A donor with mass ratio 5 in a magnetic field of 0.8, m = −1: a lower bound from the local energy, built term by term

An electron moves at distance r from a charge 1 fixed at the origin, and at distance ρ from the z axis. Its mass is 5 along z and 1 across, so throughout, the z terms of ∇² and of products of gradients are divided by 5. A magnetic field of strength 0.8 is parallel to z. In the symmetric gauge, and with spin left out, it adds 0.8²/8 times the squared distance from the axis, and 0.8/2 times the angular momentum about it. E is the lowest level with angular momentum −1 about the z axis. In the crystal's effective atomic units
  H = −∇²/2 + V, with V = −1/r − 2/5 + 2ρ²/25.
A large variational calculation gives E ≈ −0.108768 (computed), and the continuum for this symmetry starts at 0.4. The task is to prove a lower bound without a basis set.

The configurations are 0 ≤ ρ ≤ r. The lowest state is unique and has no nodes beyond those that its symmetry forces, so it is χ times a function of r and ρ, where χ = x − iy. As ∇²χ = 0, ∇²(χf) = χΔf, where Δf = ∇²f + 2∇χ·∇f/χ. Then
  |∇r|² = 1/5 + 4ρ²/(5r²), |∇ρ|² = 1, ∇r·∇ρ = ρ/r, Δr = 4/r − 4ρ²/(5r³), Δρ = 3/ρ.

The local energy of φ = χ exp(−S) is
  W = Hφ/φ = V + ΔS/2 − |∇S|²/2.
For any state ψ of this form, integration by parts gives ⟨ψ|H − W|ψ⟩ = ∫|∇ψ − ψ∇φ/φ|²/2 ≥ 0, so E ≥ inf W (Barta's inequality). Here S must be finite inside the region. It may have cusps, but no kink across a surface, which would add a delta function to W. W is concave in the coefficients of S, so optimizing them is a convex problem with one constraint for each configuration, and only a few constraints are active. Adding a multiple of f to S changes W at the rate Δf/2 − ∇S·∇f. It can raise the best bound by at most its coefficient times the sum of these rates, weighted by the active constraints' Lagrange multipliers. Limits are for ε → 0⁺. Where W diverges, the constraint is that its leading coefficient is not negative, and the rates are those of that coefficient. The rates use the printed coefficients. Multipliers and optimized values are only computed. The multipliers add up to 1, apart from those where W diverges, and negligible ones are left out. “Proved” means that W ≥ the bound, with its denominators cleared, was verified rigorously for all configurations by Bernstein subdivision. Proved bounds are rounded down, and the gaps and their percentages come from the bounds and E as printed.

Start with S = αr, for which
  W = (2α − 1)/r − 2αρ²/(5r³) − α²/10 − 2/5 − 2α²ρ²/(5r²) + 2ρ²/25.
With α = 0.7, E ≥ −0.45 is proved, which leaves a gap of 0.34 to the computed E.
At the optimum, the active constraints are:
  (1) r = 1/ε, ρ = 0 (far away, along the axis): W → −α²/10 − 2/5, multiplier 0.89
  (2) r = 0.9, ρ = 0.9 (perpendicular to the axis): W = −α²/2 + 16α/9 − 16271/11250, multiplier 0.11
Constraint (2) lies on r = ρ, where
  W = (8α − 5)/(5ρ) − α²/2 − 2/5 + 2ρ²/25.

Each new term comes from a scan of simple ones, with constants sized from the variational wave function. Every candidate in turn is added, with all the coefficients roughly optimized, and one is picked by how much of the gap it closes, with a penalty for a long Δf. The other candidates shown are sampled afterwards, favouring those that gain, but leaving out any that beat it or nearly tie. Pairs of the candidates shown are tried too, though some may be skipped. A pair is kept only if it looks clearly better than those tried that include the term picked and have no tiny coefficient. The search also tries dropping a term that it added earlier, or changing any constant in it. These tries are reported only when they are adopted.

Round 1. About 60 candidates are tried for a term βf, including these:
  f = ρ³/r, Δf = 15ρ/r − 48ρ³/(5r³) + 12ρ⁵/(5r⁵).
  f = ρ³/r², Δf = 15ρ/r² − 94ρ³/(5r⁴) + 32ρ⁵/(5r⁶).
  f = rρ²/(2 + r), Δf = 8r/(2 + r) + 8ρ²/(r(2 + r)) − 4ρ⁴/(5r³(2 + r)) − 4ρ⁴/(5r²(2 + r)²) − 42ρ²/(5(2 + r)²) + 2rρ²/(5(2 + r)³) + 8ρ⁴/(5r(2 + r)³).
  f = ln(10 + ρ²), Δf = 8/(10 + ρ²) − 4ρ²/(10 + ρ²)².
  f = ln(5 + ρ), Δf = 3/(ρ(5 + ρ)) − 1/(5 + ρ)². It makes εW → 3β/10 at r = 1 + ε, ρ = ε, so β ≥ 0.
  f = ln(0.5 + r² − ρ²), Δf = 2/(5(0.5 + r² − ρ²)) − 4r²/(5(0.5 + r² − ρ²)²) + 4ρ²/(5(0.5 + r² − ρ²)²).
With all the coefficients optimized again:
  f | rates at (1), (2) | weighted sum | best β | bound
  ρ³/r | 0, 2.6 | 0.29 | 0.17 | −0.44
  ρ³/r² | 0, 0.74 | 0.081 | 0.53 | −0.42
  rρ²/(2 + r) | 4, 1.4 | 3.7 | 0.18 | −0.19
  ln(10 + ρ²) | 0.4, 0.24 | 0.38 | 1.5 | −0.28
  ln(5 + ρ) | +∞, 0.15 | +∞ | 0.37 | −0.33
  ln(0.5 + r² − ρ²) | 0, 0.4 | 0.044 | 0.28 | −0.44
Keep rρ²/(2 + r), so that S = αr + βrρ²/(2 + r).
With β = 0.18 and α = 0.72, E ≥ −0.19 is proved, which leaves a gap of 0.081.
At the optimum, the active constraints are:
  (1) r = 1.22, ρ = 1.22 (perpendicular to the axis): multiplier 0.69
  (2) r = 2.8, ρ = 2.8 (perpendicular to the axis): multiplier 0.31

Round 2. About 60 candidates are tried for a term γf, including these:
  f = ρ⁴/(5 + r²), Δf = 24ρ²/(5 + r²) − 122ρ⁴/(5(5 + r²)²) + 8r²ρ⁴/(5(5 + r²)³) + 32ρ⁶/(5(5 + r²)³).
  f = ρ⁴/(10 + r²), Δf = 24ρ²/(10 + r²) − 122ρ⁴/(5(10 + r²)²) + 8r²ρ⁴/(5(10 + r²)³) + 32ρ⁶/(5(10 + r²)³).
  f = ρ⁴/(0.5 + r)⁴, Δf = 24ρ²/(0.5 + r)⁴ − 48ρ⁴/(r(0.5 + r)⁵) + 16ρ⁶/(5r³(0.5 + r)⁵) + 16ρ⁶/(r²(0.5 + r)⁶) + 4ρ⁴/(0.5 + r)⁶.
  f = ln(2 + r² − ρ²), Δf = 2(2 − r² + ρ²)/(5(2 + r² − ρ²)²).
With all the coefficients optimized again:
  f | rates at (1), (2) | weighted sum | best γ | bound
  ρ⁴/(5 + r²) | 1.23, −3.11 | −0.12 | −0.013 | −0.187
  ρ⁴/(10 + r²) | 0.80, −2.2 | −0.13 | no gain (meaning under about 1% of what is left to gain)
  ρ⁴/(0.5 + r)⁴ | −0.032, −0.15 | −0.069 | −0.82 | −0.155
  ln(2 + r² − ρ²) | 0.1, 0.1 | 0.1 | 0.63 | −0.139
Keep ln(2 + r² − ρ²), so that S = αr + βrρ²/(2 + r) + γ ln(2 + r² − ρ²).
With γ = 0.6, β = 0.174 and α = 0.71, E ≥ −0.14 is proved, which leaves a gap of 0.031.
At the optimum, the active constraints are:
  (1) r = 2.44, ρ = 2.28 (at 69° to the axis): multiplier 0.66
  (2) r = 0.9, ρ = 0.9 (perpendicular to the axis): multiplier 0.34

Round 3. About 60 candidates are tried for a term δf, including these:
  f = ln(0.2 + r² − ρ²), Δf = 2(1 − 5r² + 5ρ²)/(1 + 5r² − 5ρ²)².
  f = r²/(5 + r), Δf = 42/(5(5 + r)) − 24r/(5(5 + r)²) − 12ρ²/(5r(5 + r)²) + 2r²/(5(5 + r)³) + 8ρ²/(5(5 + r)³).
  f = r/(1 + ρ²), Δf = 4/(r(1 + ρ²)) − 4ρ²/(5r³(1 + ρ²)) − 8r/(1 + ρ²)² − 4ρ²/(r(1 + ρ²)²) + 8rρ²/(1 + ρ²)³. It makes ε²W → −δ²/8 at r = 1/ε + 1, ρ = 1, so δ = 0.
  f = ρ³/r².
  f = r²/(2 + r), Δf = 42/(5(2 + r)) − 24r/(5(2 + r)²) − 12ρ²/(5r(2 + r)²) + 2r²/(5(2 + r)³) + 8ρ²/(5(2 + r)³).
  f = ρ⁴/(0.5 + r)⁴.
With all the coefficients optimized again:
  f | rates at (1), (2) | weighted sum | best δ | bound
  ln(0.2 + r² − ρ²) | −0.36, 1 | 0.10 | 0.010 | −0.139
  r²/(5 + r) | −0.21, 0.39 | −0.006 | −0.25 | −0.139
  ρ³/r² | −0.56, 0.60 | −0.17 | −0.13 | −0.120
  r²/(2 + r) | −0.340, 0.655 | −0.0017 | no gain
  ρ⁴/(0.5 + r)⁴ | −0.11, 0.14 | −0.025 | −0.52 | −0.129
Keep ρ³/r², so that S = αr + βrρ²/(2 + r) + γ ln(2 + r² − ρ²) + δρ³/r².
With δ = −0.13, γ = 0.46, β = 0.18 and α = 0.823, E ≥ −0.1202 is proved, which leaves a gap of 0.011.
At the optimum, the active constraints are:
  (1) r = 2.53, ρ = 2.44 (at 75° to the axis): multiplier 0.53
  (2) r = 1.26, ρ = 0.97 (at 50° to the axis): multiplier 0.24
  (3) r = 1.1, ρ = 1.1 (perpendicular to the axis): multiplier 0.23

Round 4. Try other constants in the term ln(2 + r² − ρ²), written as ln(k + r² − ρ²):
  k = 0.3: −0.1372
  k = 1: −0.1254
  k = 5: −0.1162
  k = 10: −0.1169
Keep k = 5, so that S = αr + βrρ²/(2 + r) + γ ln(5 + r² − ρ²) + δρ³/r².
With δ = −0.135, γ = 1.13, β = 0.182 and α = 0.829, E ≥ −0.1165 is proved, which leaves a gap of 0.0077.
At the optimum, the active constraints are:
  (1) r = 1.29, ρ = 1.29 (perpendicular to the axis): multiplier 0.45
  (2) r = 3.03, ρ = 2.93 (at 75° to the axis): multiplier 0.3
  (3) r = 1.64, ρ = 1.15 (at 45° to the axis): multiplier 0.25

Round 5. About 55 candidates are tried for a term ηf, including these:
  f = ln(2 + ρ), Δf = 3/(ρ(2 + ρ)) − 1/(2 + ρ)². It makes εW → 3η/4 at r = 1 + ε, ρ = ε, so η ≥ 0.
  f = r²/(2 + r).
  f = ρ²/(10 + ρ²), Δf = 800/(10 + ρ²)³.
  f = ρ⁴/r², Δf = 24ρ²/r² − 114ρ⁴/(5r⁴) + 32ρ⁶/(5r⁶).
  f = r/(3 + ρ²), Δf = 4/(r(3 + ρ²)) − 4ρ²/(5r³(3 + ρ²)) − 8r/(3 + ρ²)² − 4ρ²/(r(3 + ρ²)²) + 8rρ²/(3 + ρ²)³. It makes ε²W → −η²/128 at r = 1/ε + 1, ρ = 1, so η = 0.
  f = ρ²/(5 + r²), Δf = 8/(5 + r²) − 82ρ²/(5(5 + r²)²) + 8r²ρ²/(5(5 + r²)³) + 32ρ⁴/(5(5 + r²)³).
One more from the sample is left out, because its weighted sum of rates is unreliable.
With all the coefficients optimized again:
  f | rates at (1), (2), (3) | weighted sum | best η | bound
  ln(2 + ρ) | 0.023, −0.20, 0.15 | −0.012 | no gain
  r²/(2 + r) | 0.31, −0.70, 0.38 | 0.025 | 0.10 | −0.1145
  ρ²/(10 + ρ²) | 0.075, −0.18, 0.16 | 0.020 | 0.13 | −0.1146
  ρ⁴/r² | 1.39, −4.26, 2.52 | −0.023 | no gain
  ρ²/(5 + r²) | 0.059, −0.19, 0.20 | 0.020 | 0.12 | −0.1139
Keep ρ²/(5 + r²), so that S = αr + βrρ²/(2 + r) + γ ln(5 + r² − ρ²) + δρ³/r² + ηρ²/(5 + r²).
With η = 0.12, δ = −0.138, γ = 1.21, β = 0.188 and α = 0.783, E ≥ −0.1141 is proved, which leaves a gap of 0.0053.
The search went further, but those steps are left out, as each gained little or was not proved.

In all, S = 0.783r + 0.188rρ²/(2 + r) + 1.21 ln(5 + r² − ρ²) − 0.138ρ³/r² + 0.12ρ²/(5 + r²)
gives E ≥ −0.1141. The gap is 1.6% of the first one, and 1.0% of the binding energy. Optimized, all the terms give −0.1139, and leaving out one that was added earlier would give:
  without rρ²/(2 + r): −0.42
  without ln(5 + r² − ρ²): −0.146
  without ρ³/r²: −0.136